Counting the bound states of the Woods–Saxon well of radius 1

In the continuum in three dimensions, H = −∇² + V(r) (ħ = 1, mass ½), with V(r) = −30/(1 + e^(r − 1)). For E = 0, −3 and −8, limit the number N(ℓ) of levels below E with angular momentum ℓ, and the total Σ(2ℓ + 1)N(ℓ).

Limits and their constants are rounded outwards to the digits shown (lower ones down, upper ones up), before being turned into whole counts. The tables' limits and the percentages come from the printed numbers.

In t = ln r, N(ℓ) counts the levels of −d²/dt² − q below −λ², where λ = ℓ + ½ and q = r²(E − V). At E = 0, q = 30r²/(1 + e^(r − 1)), which peaks at r ≈ 2.5. As q ≤ 34.22 ≤ 6.5², only ℓ ≤ 5 can count (Hardy). Each nodal interval needs its own share of ∫q₊^p dt, where q₊ = max(q, 0) (Bargmann for p = 1, otherwise Glaser–Martin–Grosse–Thirring):
∫q₊ dt ≈ 54.189, times 1/2, gives N ≤ 27.10/λ
∫q₊² dt ≈ 1263.9, times 3/16, gives N ≤ 237.0/λ³
∫q₊⁴ dt ≈ 1025700, times 945/8192, gives N ≤ 118400/λ⁷
∫√q₊ dt ≈ 13.962, times 2/π, gives N ≤ 8.89, as V is monotonic (Calogero–Cohn)
Solvable wells in t, with y ∝ r^b, give both limits. Morse's c + A(2y − y²) has ⌈(√A − √(λ² − c))/|b| − ½⌉ levels. Pöschl and Teller's c + Ay/(1 + y)² has ⌈(√(A + b²/4) − 2√(λ² − c))/b − ½⌉ levels. A negative count means none. Interval arithmetic proves:
(a) Aimed at ℓ = 4, y = √(r/2.5) allows q ≥ −117.12 + 150(2y − y²), so N ≥ ⌈23.994 − 2√(λ² + 117.12)⌉.
(b) Aimed at ℓ = 0, y = (r/2)^(5/2) allows q ≥ −1.98 + 124y/(1 + y)², so N ≥ ⌈3.982 − 4√(λ² + 1.98)/5⌉.
(c) Aimed at ℓ = 4, y = (r/2.4)³ allows q ≤ 9.81 + 100y/(1 + y)², so N ≤ ⌈2.871 − 2√(λ² − 9.81)/3⌉ for λ² > 9.81.
(d) Aimed at ℓ = 0, y = (r/1.9)^(5/2) allows q ≤ 0.14 + 196y/(1 + y)², so N ≤ ⌈5.123 − 4√(λ² − 0.14)/5⌉.
The table has the three integral limits that depend on λ, which are to be rounded down, and the lettered ones, which are to be rounded up. Then come the range that all the limits prove, Calogero and Cohn's included, and the true N from a validated node count.
ℓ | p=1 | p=2 | p=4 | (a) | (b) | (c) | (d) | proved | N
0 | 54.2 | 1900 | 15200000 | 2.32 | 2.78 | none | 4.86 | 3–5 | 4
1 | 18.1 | 70.3 | 6930 | 2.14 | 2.33 | none | 3.97 | 3–4 | 3
2 | 10.9 | 15.2 | 194 | 1.77 | 1.68 | none | 3.15 | 2–4 | 3
3 | 7.75 | 5.53 | 18.5 | 1.24 | 0.96 | 1.83 | 2.34 | 2 | 2
4 | 6.03 | 2.61 | 3.17 | 0.55 | 0.21 | 0.72 | 1.54 | 1 | 1
5 | 4.93 | 1.43 | 0.78 | −0.29 | −0.56 | −0.14 | 0.74 | 0 | 0
The total, 51, is bracketed by 3 + 9 + 10 + 14 + 9 = 45 and 5 + 12 + 20 + 14 + 9 = 60. For ℓ ≤ 5, Bargmann alone allows 305, and all the integrals 125. Numerically, as λ rises from ½, N drops at λ ≈ 1.4683, 2.7799, 4.0404 and 5.2692. These have Σλ ≈ 13.5578 and Σλ³ ≈ 236.904, which are 50% and 99.96% of their Lieb–Thirring limits, 27.10 and 237.0.

At E = −3, q = 30r²/(1 + e^(r − 1)) − 3r², which peaks at r ≈ 1.9 and vanishes at 3.20. As q ≤ 20.49 ≤ 5.5², only ℓ ≤ 4 can count. The integrals are about 25.504, 359.39, 105410 and 8.4694, so N ≤ 12.76/λ, 67.39/λ³, 12160/λ⁷ and 5.40.
(a) Aimed at ℓ = 3, y = (r/1.9)^(5/4) allows q ≥ −7.03 + 27(2y − y²), so N ≥ ⌈3.656 − 4√(λ² + 7.03)/5⌉.
(b) Aimed at ℓ = 0, y = (r/2)^(3/2) allows q ≥ −0.5 + 18(2y − y²), so N ≥ ⌈2.328 − 2√(λ² + 0.5)/3⌉.
(c) Aimed at ℓ = 3, y = (r/1.8)⁴ allows q ≤ 8.04 + 52y/(1 + y)², so N ≤ ⌈1.371 − √(λ² − 8.04)/2⌉ for λ² > 8.04.
(d) Aimed at ℓ = 0, y = (r/1.5)^(5/2) allows q ≤ 0.11 + 96y/(1 + y)², so N ≤ ⌈3.451 − 4√(λ² − 0.11)/5⌉.
ℓ | p=1 | p=2 | p=4 | (a) | (b) | (c) | (d) | proved | N
0 | 25.6 | 540 | 1560000 | 1.49 | 1.75 | none | 3.16 | 2–4 | 2
1 | 8.51 | 19.97 | 712 | 1.21 | 1.22 | none | 2.29 | 2–3 | 2
2 | 5.11 | 4.32 | 19.93 | 0.74 | 0.59 | none | 1.47 | 1–2 | 1
3 | 3.65 | 1.58 | 1.89 | 0.14 | −0.06 | 0.35 | 0.67 | 1 | 1
4 | 2.84 | 0.74 | 0.33 | −0.53 | −0.71 | −0.37 | −0.13 | 0 | 0
The total, 20, is bracketed by 2 + 6 + 5 + 7 = 20 and 4 + 9 + 10 + 7 = 30.

At E = −8, q = 30r²/(1 + e^(r − 1)) − 8r², which peaks at r ≈ 1.3 and vanishes at 2.01. As q ≤ 8.06 ≤ 3.5², only ℓ ≤ 2 can count. The integrals are about 9.2342, 50.484, 2270.6 and 4.9794, so N ≤ 4.618/λ, 9.466/λ³, 262.0/λ⁷ and 3.17.
(a) Aimed at ℓ = 0, y = (r/1.3)^(3/2) allows q ≥ −1.41 + 9.3(2y − y²), so N ≥ ⌈1.533 − 2√(λ² + 1.41)/3⌉.
(b) Aimed at ℓ = 2, y = (r/1.3)³ allows q ≤ 1.46 + 26.4y/(1 + y)², so N ≤ ⌈1.285 − 2√(λ² − 1.46)/3⌉ for λ² > 1.46.
(c) Aimed at ℓ = 0, y = (r/1.1)^(5/2) allows q ≤ 0.06 + 35.2y/(1 + y)², so N ≤ ⌈1.926 − 4√(λ² − 0.06)/5⌉.
ℓ | p=1 | p=2 | p=4 | (a) | (b) | (c) | proved | N
0 | 9.24 | 75.8 | 33600 | 0.67 | none | 1.58 | 1–2 | 1
1 | 3.08 | 2.81 | 15.4 | 0.25 | 0.70 | 0.75 | 1 | 1
2 | 1.85 | 0.61 | 0.43 | −0.32 | −0.17 | −0.06 | 0 | 0
The total, 4, is bracketed by 1 + 3 = 4 and 2 + 3 = 5.